Closed-form bounds for 2-phenylnaphthalene in the Hubbard model

The molecule is C₁₆H₁₂, with the SMILES c1ccc(-c2ccc3ccccc3c2)cc1. Its 16 carbons, numbered in that order, have one π orbital each, and the 18 bonds are 1–2–…–14, 15–16, 1–16, 4–15, 5–14 and 8–13. The Hamiltonian is H = −t Σ hᵢⱼ + U Σ nᵢ↑nᵢ↓, where hᵢⱼ = Σσ (c†ᵢσ cⱼσ + h.c.) hops along a bond. Here t = 1 and U = 8, so energies are in units of t.

We bracket E₀, the lowest energy of this finite lattice model with 16 π electrons, from the bond graph and its spectrum. Working figures are rounded, while bounds come from interval arithmetic.

Bounds are rounded outwards (lower ones down, upper ones up), and working figures to the nearest. Gaps and percentages come from the printed bounds.

The graph is bipartite, with the eight atoms 1, 3, 5, 7, 9, 11, 13 and 15 on one sublattice and eight on the other, so by Lieb's theorem the ground state has spin 0. Its adjacency matrix A has no zero eigenvalues, and the eigenvalues are ±x, where y = x² solves y⁸ − 18y⁷ + 129y⁶ − 478y⁵ + 999y⁴ − 1203y³ + 811y² − 277y + 36 = 0. So x = 2.38245, 2.10415, 1.65668, 1.33397, 1.18094, 1, 0.81134 and 0.56524. Dropping the repulsion gives E₀ ≥ −2Σx ≥ −22.070.

Langer and Mattis's bound splits H − 32 by spin, into two copies of Tσ + 2Σsᵢ(nᵢσ − ½), where Tσ is one spin's hopping and sᵢ = 2nᵢ,−σ − 1 = ±1 is conserved. With s the diagonal matrix of those signs, each is at least −½tr√(A² + 4 − 2(As + sA)). Changing sign on one sublattice reverses only the last term, so by concavity it can be dropped:
E₀ ≥ 32 − tr√(A² + 4) ≈ 32 − 2(3.1106 + 2.9030 + 2.5970 + 2.4041 + 2.3226 + 2.2361 + 2.1583 + 2.0783) = −7.6200, and the certified bound is E₀ ≥ −7.621.

Counting closed walks avoids the eigenvalues. From tr A² = 36, Jensen's inequality gives E₀ ≥ 32 − 16√(9/4 + 4) ≥ −8.000. The graph has 18 bonds, 24 two-bond paths, 32 three-bond paths, four three-armed stars and three 6-cycles, so tr A⁴ = 2×18 + 4×24 = 132 and tr A⁶ = 2×18 + 12×24 + 6×32 + 12×4 + 12×3 = 600. The Gauss rule with these moments of y = x² has nodes at the roots of 17y² − 101y + 87, 1.0453 and 4.8959, with weights 10.9942 and 5.0058. It can only overestimate √(y + 4), whose fourth derivative is negative, so E₀ ≥ −7.626, which recovers 99% of the 0.379 that Jensen lost.

For upper bounds, let the two spins fill the negative levels of −A with opposite staggered potentials ±Δ. At Δ = 3.7, with ω = √(x² + Δ²), each eigenvalue ±x contributes −x²/ω to the hopping energy and Δ/ω to the total staggered moment.

x | eigenvalues | ω | x²/ω | Δ/ω
2.38245 | 2 | 4.40069 | 1.28981 | 0.84078
2.10415 | 2 | 4.25646 | 1.04017 | 0.86927
1.65668 | 2 | 4.05396 | 0.67701 | 0.91269
1.33397 | 2 | 3.93313 | 0.45243 | 0.94073
1.18094 | 2 | 3.88389 | 0.35908 | 0.95265
1.00000 | 2 | 3.83275 | 0.26091 | 0.96536
0.81134 | 2 | 3.78791 | 0.17378 | 0.97679
0.56524 | 2 | 3.74293 | 0.08536 | 0.98853

The hopping energy is −8.67710, and the moment per atom is m = 0.930850. Each atom's double occupancy is (1 − mᵢ²)/4, and uneven moments only lower the total, so this spin-density wave's repulsion is at most 32(1 − m²) ≈ 4.27258, and E₀ ≤ −4.404. A self-consistent unrestricted determinant reaches −4.409, with |n↑ − n↓| = 0.94 (1, 2, 3, 6, 7, 9, 10, 11, 12, 14, 15, 16) and 0.91 (4, 5, 8, 13) on the atoms in brackets.

A product of singlets puts the six-electron ground state on the hexagons {1, 2, 3, 4, 15, 16} and {5, 6, 7, 8, 13, 14} (at most −2.0481 each) and the two-electron one on 9–10 and 11–12 (4 − √20 = −0.4721 each). The other four bonds average to zero, so E₀ ≤ −5.040.

With the product of singlets, −7.621 ≤ E₀ ≤ −5.040, a gap of 51% of that state's binding energy from separate atoms. Redoing the closed-form constructions at other U, with Δ retuned (to 0, the free determinant, for U ≤ 2), gives:

U | E₀ ≥ | ≤ spin-density wave | ≤ product of singlets | gap to the best of these
0.5 | −20.180 | −20.069 | −18.081 | 0.55%
1 | −18.505 | −18.069 | −16.325 | 2.4%
2 | −15.721 | −14.069 | −13.290 | 12%
4 | −11.828 | −8.323 | −8.994 | 32%
16 | −4.273 | −2.237 | −2.613 | 64%